Ising model on the layered tetragonal lattice: how to share the energy among clusters

The infinite layered tetragonal lattice consists of the integer points (x, y, z), with metric R² = 2x² + 2y² + 3z². Each site has a spin σ = ±1, and H = Σ J σᵢσⱼ − Σ h σᵢ, counting each pair once, with couplings labelled by symmetry class.

class | R² | example | pairs per site
1 | 2 | (0,0,0) to (1,0,0) | 2
2 | 3 | (0,0,0) to (0,0,1) | 1
4 | 5 | (0,0,0) to (1,0,1) | 4

Bound the ground-state energy per site, E₀, for (J₁, J₂, J₄, h) = (3, 2, 1, 14), (5, 3, 1, 24) and (5, −3, −1, 7).

With spatial averages M = ⟨σ⟩ and C = ⟨σᵢσⱼ⟩, the energy per site is E = 2J₁C₁ + J₂C₂ + 4J₄C₄ − hM. If a cluster's energy ε averages to E over its symmetry images, then E₀ ≥ min ε. Equal shares divide each coefficient by the number of such terms in the cluster. Optimized shares, from a linear program, move weight between terms that are congruent under the lattice's symmetries. Consistent marginals also allow differences of congruent products that are not in H, which average to zero too. Every bound is checked exactly on all states. The clusters need not be nested, and a site's letter also stands for its value.

sites | cluster | terms in M, C₁, C₂, C₄ | states up to symmetry
7 | a (0,0,−1), b (0,−1,0), c (−1,0,0), d (0,0,0), e (1,0,0), f (0,1,0), g (0,0,1) | 7, 4, 2, 8 | 36
8 | a (0,0,0), b (1,0,0), c (0,1,0), d (1,1,0), e (0,0,1), f (1,0,1), g (0,1,1), k (1,1,1) | 8, 8, 4, 8 | 34
10 | a (0,−1,0), b (−1,0,0), c (0,0,0), d (1,0,0), e (0,1,0), f (0,−1,1), g (−1,0,1), k (0,0,1), l (1,0,1), m (0,1,1) | 10, 8, 5, 8 | 123
12 | a (0,0,0), b (1,0,0), c (0,1,0), d (1,1,0), e (0,0,1), f (1,0,1), g (0,1,1), k (1,1,1), l (0,0,2), m (1,0,2), o (0,1,2), p (1,1,2) | 12, 12, 8, 16 | 378

The 8-site cluster can be checked by hand. The table below lists its states up to symmetry, with their sums of the terms in M, C₁, C₂, C₄, and their energies.
For (3, 2, 1, 14), equal shares for (M, C₁, C₂, C₄) are (−7/4, 3/4, 1/2, 1/2), which gives ε₁ ≥ −8.
For (5, 3, 1, 24), equal shares are (−3, 5/4, 3/4, 1/2), which gives ε₂ ≥ −12.
For (5, −3, −1, 7), equal shares are (−7/8, 5/4, −3/4, −1/2), which gives ε₃ ≥ −11.

abcdefgk | sums of its terms | 4ε₁ | 4ε₂ | 8ε₃
++++++++ | 8, 8, 4, 8 | −8 | −28 | −32
+++++++− | 6, 4, 2, 4 | −18 | −38 | −30
++++++−− | 4, 4, 0, 0 | −16 | −28 | 12
+++++−−+ | 4, 0, 0, 0 | −28 | −48 | −28
+++++−−− | 2, 4, −2, −4 | −14 | −18 | 54
++++−−−− | 0, 8, −4, −8 | 0 | 12 | 136
+++−+++− | 4, 0, 4, 0 | −20 | −36 | −52
+++−++−+ | 4, 0, 0, 4 | −20 | −40 | −44
+++−++−− | 2, 0, 2, 0 | −10 | −18 | −26
+++−+−−+ | 2, −4, −2, 4 | −22 | −42 | −58
+++−+−−− | 0, 0, 0, 0 | 0 | 0 | 0
+++−−+++ | 4, 0, 0, 0 | −28 | −48 | −28
+++−−++− | 2, −4, 2, −4 | −30 | −46 | −50
+++−−+−+ | 2, 0, −2, 0 | −18 | −30 | −2
+++−−+−− | 0, 0, 0, −4 | −8 | −8 | 16
+++−−−−+ | 0, 0, −4, 0 | −8 | −12 | 24
+++−−−−− | −2, 4, −2, −4 | 14 | 30 | 82
++−−++−− | 0, 0, 4, 0 | 8 | 12 | −24
++−−+−+− | 0, 0, 0, 0 | 0 | 0 | 0
++−−+−−+ | 0, −4, 0, 0 | −12 | −20 | −40
++−−+−−− | −2, 0, 2, 0 | 18 | 30 | 2
++−−−−++ | 0, 0, −4, 0 | −8 | −12 | 24
++−−−−+− | −2, 0, −2, 0 | 10 | 18 | 26
++−−−−−− | −4, 4, 0, 0 | 40 | 68 | 68
+−−++−−+ | 0, −8, 4, −8 | −32 | −44 | −72
+−−++−−− | −2, −4, 2, −4 | −2 | 2 | −22
+−−+−++− | 0, −8, −4, 8 | −16 | −36 | −88
+−−+−+−− | −2, −4, −2, 4 | 6 | 6 | −30
+−−+−−−− | −4, 0, 0, 0 | 28 | 48 | 28
+−−−+−−− | −4, 0, 4, 0 | 36 | 60 | 4
+−−−−+−− | −4, 0, 0, 4 | 36 | 56 | 12
+−−−−−−+ | −4, 0, 0, 0 | 28 | 48 | 28
+−−−−−−− | −6, 4, 2, 4 | 66 | 106 | 54
−−−−−−−− | −8, 8, 4, 8 | 104 | 164 | 80

For (3, 2, 1, 14), take σ = −1 only where x + y ≡ 0 mod 2 (2-site cell). Its moments (M, C₁, C₂, C₄) are (0, −1, 1, −1), so E₀ ≤ −8. The table gives a lowest state of each cluster under equal shares, and its lower bounds. Gaps, in brackets, are relative to the ordering energy (a uniformly random configuration’s energy minus this one’s), 8. Consistent marginals gain nothing over optimized shares on these clusters. An entry “same” repeats the bound to its left.

sites | lowest state | equal | optimized
7 | +++−+++ | −14 (75%) | −26/3 (8.3%)
8 | +−−++−−+ | −8 | same
10 | ++−++++−++ | −82/5 (105%) | −8
12 | +−−++−−++−−+ | −8 | same

So E₀ = −8. On 7 sites equal shares pick +++−+++, which, averaged over the cluster's symmetries, gives ⟨d⟩ = −1 but ⟨a⟩ = 1, although these are congruent.

For (5, 3, 1, 24), take σ = −1 only where 2x + 2y + z ≡ 0 mod 4 (4-site cell). Its moments are (1/2, 0, 0, 0), so E₀ ≤ −12. Gaps, in brackets, are relative to the ordering energy, 12. Consistent marginals gain nothing over optimized shares on these clusters.

sites | lowest state | equal | optimized
7 | +++−+++ | −183/7 (118%) | −41/3 (14%)
8 | +++++−−+ | −12 | same
10 | ++−++++−++ | −127/5 (112%) | −12
12 | +++++−−+++++ | −38/3 (5.6%) | −12

So E₀ = −12.

For (5, −3, −1, 7), take σ = −1 only where x + y + z ≡ 0 mod 2 (2-site cell). Its moments are (0, −1, −1, 1), so E₀ ≤ −11. Gaps, in brackets, are relative to the ordering energy, 11. Consistent marginals gain nothing over optimized shares on these clusters.

sites | lowest state | equal | optimized
7 | +++−+++ | −16 (45%) | −11
8 | +−−+−++− | −11 | same
10 | ++−++++−++ | −66/5 (20%) | −11
12 | +−−+−++−+−−+ | −11 | same

So E₀ = −11.

The linear programs for the two largest clusters took 0.06 s on 10 sites and 0.2 s on 12 sites.